Bazley's bounds for two particles on a 3-sphere, with softened dipolar repulsion

Two spin-½ fermions on the surface of a 3-sphere in ℝ⁴ have H = −½(∇₁² + ∇₂²) + V, with V = 5/(1 + r³) along the chord r, for unit radius. E is the second level of symmetry ¹D°, whose states are functions of r times (x₁y₂ − x₂y₁)(z₁ − z₂) + (x₁z₂ − x₂z₁)(y₁ − y₂).

Bounds are rounded outwards (lower ones down, upper ones up). Gaps come from the printed numbers.

Write the state as f(r) times the free state with orbital momenta 1 and 2. On f, H = 11/2 + K + V, and means ⟨…⟩ have the weight r⁶(4 − r²)^(3/2) on [0, 2]. Here Krᵏ = ¼k(k + 10) rᵏ − k(k + 5) rᵏ⁻², so Kr² = −14 + 6r² and Kr⁴ = −36r² + 14r⁴. ⟨Krᵏ⟩ = 0 and ⟨r⟩ = μ = (16384/3465)/π ≈ 1.505105 give ⟨r²⟩ = 7/3, ⟨r³⟩ = (32/13)μ, ⟨r⁴⟩ = 6, ⟨r⁵⟩ = (256/39)μ, ⟨r⁶⟩ = 33/2, ⟨r⁷⟩ = (4096/221)μ, ⟨r⁸⟩ = 143/3, ⟨r⁹⟩ = (229376/4199)μ and ⟨r¹¹⟩ = (2097152/12597)μ.

K has eigenfunctions f₀ = 1, f₁ = 1 − (3/7)r² and f₂ = 1 − r² + (2/9)r⁴, at 0, 6 and 14, and ⟨f₁²⟩ = ⟨1 − (6/7)r² + (9/49)r⁴⟩ = 1 − 2 + 54/49 = 5/49 and ⟨f₂²⟩ = ⟨1 − 2r² + (13/9)r⁴ − (4/9)r⁶ + (4/81)r⁸⟩ = 1 − 14/3 + 26/3 − 22/3 + 572/243 = 5/243. If P projects on the first n, Schwarz's inequality gives Bazley's V ≥ P(PV⁻¹P)⁻¹P. K plus this smaller operator is an n × n matrix with all other levels untouched, so its levels are lower bounds. V⁻¹ = (1 + r³)/5 needs
⟨f₀|1 + r³|f₀⟩ = ⟨1 + r³⟩ = 1 + (32/13)μ
⟨f₀|1 + r³|f₁⟩ = ⟨1 − (3/7)r² + r³ − (3/7)r⁵⟩ = 1 − 1 + (32/13)μ − (256/91)μ = −(32/91)μ
⟨f₁|1 + r³|f₁⟩ = ⟨1 − (6/7)r² + r³ + (9/49)r⁴ − (6/7)r⁵ + (9/49)r⁷⟩ = 5/49 + (2592/10829)μ
⟨f₀|1 + r³|f₂⟩ = ⟨1 − r² + r³ + (2/9)r⁴ − r⁵ + (2/9)r⁷⟩ = (32/1989)μ
⟨f₁|1 + r³|f₂⟩ = ⟨1 − (10/7)r² + r³ + (41/63)r⁴ − (10/7)r⁵ − (2/21)r⁶ + (41/63)r⁷ − (2/21)r⁹⟩ = −(14944/264537)μ
⟨f₂|1 + r³|f₂⟩ = ⟨1 − 2r² + r³ + (13/9)r⁴ − 2r⁵ − (4/9)r⁶ + (13/9)r⁷ + (4/81)r⁸ − (4/9)r⁹ + (4/81)r¹¹⟩ = 5/243 + (2848/60021)μ.
Normalized, V⁻¹ ≈ [[0.9410, −0.3314, 0.03376], [−0.3314, 0.9061, −0.3711], [0.03376, −0.3711, 0.8942]], which is inverted before rounding.
For n = 2, inverting and adding K gives [[1.220, 0.446], [0.446, 7.267]], with second eigenvalue 4.2435 + √(3.0235² + 0.446²) ≈ 7.300 < 14, so E − 11/2 ≥ 7.299.
For n = 3, inverting and adding K gives [[1.2410, 0.5237, 0.1705], [0.5237, 7.5506, 0.6238], [0.1705, 0.6238, 15.3708]], with second eigenvalue 7.542 < 24, so E − 11/2 ≥ 7.542.

Rayleigh–Ritz in the same functions gives upper bounds. Here are the bounds on E − 11/2, with gaps relative to V's shift of this level, about 1.57.
n | lower | upper | gap
2 | 7.299 | 7.642 | 22%
3 | 7.542 | 7.569 | 1.7%
4 | 7.5646 | 7.5661 | 0.096%
8 | 7.5660209 | 7.5660248 | 0.00025%
16 | 7.56602468351 | 7.56602468357 | 3.8×10⁻⁹%
Altogether 13.06602468351 ≤ E ≤ 13.06602468357.